Quantum bond vibrations in an acyclic C₁₁H₁₃ skeleton

In a Su–Schrieffer–Heeger model without Coulomb terms, 11 π electrons in all, each of spin ½, move on 11 carbon atoms, bonded along 1–2–3–4–5–6–7, 3–11, 4–9–10, 5–8. The one-electron matrix h has −t on each of the 10 bonds, and each t is the coordinate of its own untruncated oscillator, with the potential (t − 1)²/κ and the quantum ω. In units of an unstrained bond's hopping, κ = 0.4 and ω = 0.1. Enclose the ground energy E, counted from the free oscillators' zero-point energy.

Bounds are rounded outwards (lower ones down, upper ones up), and both terms of a bond's energy are rounded so as to lower it. The tables' gaps come from the printed numbers.

At t = 1, det(x + h) = x(x² − x − 1)(x² + x − 1)(x⁶ − 7x⁴ + 11x² − 4). The occupied Hückel levels are −2.222, −1.618, −1.240, −0.726, −0.618, 0, the last singly, which before rounding give −12.847. A Lewis structure that doubles 1–2, 3–11, 5–8, 6–7, 9–10, at t = 1.4, gives E ≤ −5·2.4 = −12.

At any geometry the electrons' energy is at least −tr|X|, with X = h − μ, and tr|X| ≤ tr(A + XA⁻¹X)/2 for every matrix A > 0. That is quadratic in the t's, so H lies above a set of softened harmonic oscillators. For μ = 0 and a diagonal A, each atom adds −A/2. A bond gains −ct², with c the mean of 1/A on its two atoms, and its ground energy is −c/(1 − κc) + (ω/2)(√(1 − κc) − 1).
A = 1.8, as in McClelland's bound, gives E ≥ −11·0.9 − 10(0.7143 + 0.006) = −17.103. Better, take A = 1.3 on the five atoms with one bond, 1.8 on the three atoms with two bonds and 2.2 on the three atoms with three bonds:
three bonds of type 1–2: c = 155/234, 1 − κc = 86/117, energy −0.9012 − 0.0072
two bonds of type 1–3: c = 175/286, 1 − κc = 108/143, energy −0.8102 − 0.0066
three bonds of type 2–3: c = 50/99, 1 − κc = 79/99, energy −0.633 − 0.0054
two bonds of type 3–3: c = 5/11, 1 − κc = 9/11, energy −0.5556 − 0.0048
So E ≥ −(5·1.3 + 3·1.8 + 3·2.2)/2 − 3·0.9084 − 2·0.8168 − 3·0.6384 − 2·0.5604 = −16.6448.

From above, relaxing the bonds to t = 1 + κp, with p the bond order, moves the levels to −2.70, −2.03, −1.62, −1.02, −0.89, 0, at an elastic cost of 1.846. From the unrounded levels, that determinant gives E ≤ −14.675, and mixing in states with one phonon and one electron–hole pair gives E ≤ −14.695 (20 ms). The tables give upper minus lower bound relative to the upper bound's gain over Hückel, here 1.848. The choice A = |X|, with μ at the Fermi level, makes the inequality exact at one geometry, but here μ lies on the half-filled level, so |X| is singular. The first two rows are worked above, and the last bound is a separate certificate with a full matrix A.
A | E ≥ | gap
a number | −17.103 | 130%
by number of bonds | −16.6448 | 106%
optimized (8 ms) | −14.896 | 11%

The optimized A leaves frequencies of 0.47, 0.47, 0.50, 0.81, 0.81, 0.85, 0.85, 0.88, 0.90, 0.90 times ω. Against the determinant it loses 0.221, 42% of that in the potential's minimum and 58% in zero-point energy, while the phonon admixture gains 0.020. Uncertified:
bonds | relaxed t | mean t in the lower bound
1–2, 6–7 | 1.37 | 1.37
2–3, 5–6 | 1.14 | 1.14
3–4, 4–5 | 1.18 | 1.18
3–11, 5–8 | 1.32 | 1.31
4–9 | 1.20 | 1.20
9–10 | 1.34 | 1.34

one change | range of relaxed t | E ≥, optimized A | E ≤ | gap
ω = 0.03 | as above | −14.796 | −14.681 | 6.3%
ω = 0.3 | as above | −15.120 | −14.729 | 21%
ω = 0.5 | as above | −15.313 | −14.757 | 29%
ω = 1 | as above | −15.747 | −14.813 | 48%
κ = 0.1 | 1.04 to 1.09 | −13.387 | −13.306 | 18%
κ = 0.2 | 1.08 to 1.18 | −13.893 | −13.767 | 14%
κ = 0.3 | 1.11 to 1.28 | −14.395 | −14.230 | 12%
κ = 1.2 | 1.34 to 2.15 | −18.943 | −18.462 | 8.6%
κ = 1.5 | 1.40 to 2.45 | −20.487 | −19.893 | 8.4%